Which solvable potential comes closest to the exponential-cosine screened Coulomb potential?

In the continuum in three dimensions, H = −½∇² + V(r) in atomic units, with V(r) = −e^(−0.25r) cos(0.25r)/r. With n radial nodes, bound the level (n = 0, ℓ = 0) by pointwise comparison with solvable potentials. Errors, in brackets, are relative to the binding energy.

Bounds are rounded outwards (lower ones down, upper ones up). Errors and the gap come from the printed numbers.

Let U be V plus the centrifugal term. If U − W ≥ c everywhere, min–max puts each level above c plus W's level, and U − W ≤ c puts it below. Each c is proved in interval arithmetic, for rounded parameters. Only some of the forms tried are listed. On each side the last is the best, leaving aside any that barely improves on a simpler one. Errors are measured from the middle of the node count's interval.

For n = 0, ℓ = 0, U = −e^(−0.25r) cos(0.25r)/r, and a validated node count gives −0.26177 < E < −0.26176.
- The Kratzer form, W = ½[s(s − 1)/r² − b/r], has the level ½[−b²/(2n + 2s)²]. With s = 0.89 and b = 1.56: W = −0.04895/r² − 0.78/r and U − W ≥ 0, tightest at r ≈ 0.45 and ∞. Adding ½[−(1.56/1.78)²] ≈ −0.38404 gives E ≥ −0.385 (47%).
- The Eckart form, W = ½[s(s − 1)α²/sinh²(αr) − bα coth(αr)], has the level ½[−b²/(2n + 2s)² − α²(n + s)²] if b > 2α(n + s)². With α = 0.29, s = 1 and b = 2.04: W = −0.2958 coth(0.29r) and U − W ≥ 0.29384, tightest at r ≈ 1.0. Adding ½[−(2.04/2)² − 0.29²] ≈ −0.56225 gives E ≥ −0.2685 (2.6%).
- Coulomb, with s = 1 and b = 1.98: W = −0.99/r and U − W ≤ 0.23545, tightest at r ≈ 1.1. Adding ½[−(1.98/2)²] ≈ −0.49005 gives E ≤ −0.2546 (2.7%).
- Eckart, with α = 0.21, s = 1 and b = 2: W = −0.21 coth(0.21r) and U − W ≤ 0.26293, tightest at r ≈ 2.0. Adding ½[−(2/2)² − 0.21²] ≈ −0.52205 gives E ≤ −0.2591 (1.0%).
- From above, the search found no gain from moving s away from 1 in the Coulomb form.
The gap is 3.6%. This is how far the two best curves lie from U:
r | 0.29 | 0.68 | 1.4 | 2.4 | 3.9
probability inside r | 2% | 15% | 51% | 84% | 98%
Eckart, below | 0.0330 | 0.0028 | 0.0015 | 0.0089 | 0.0165
Eckart, above | 0.0091 | 0.0052 | 0.0010 | 0.0003 | 0.0059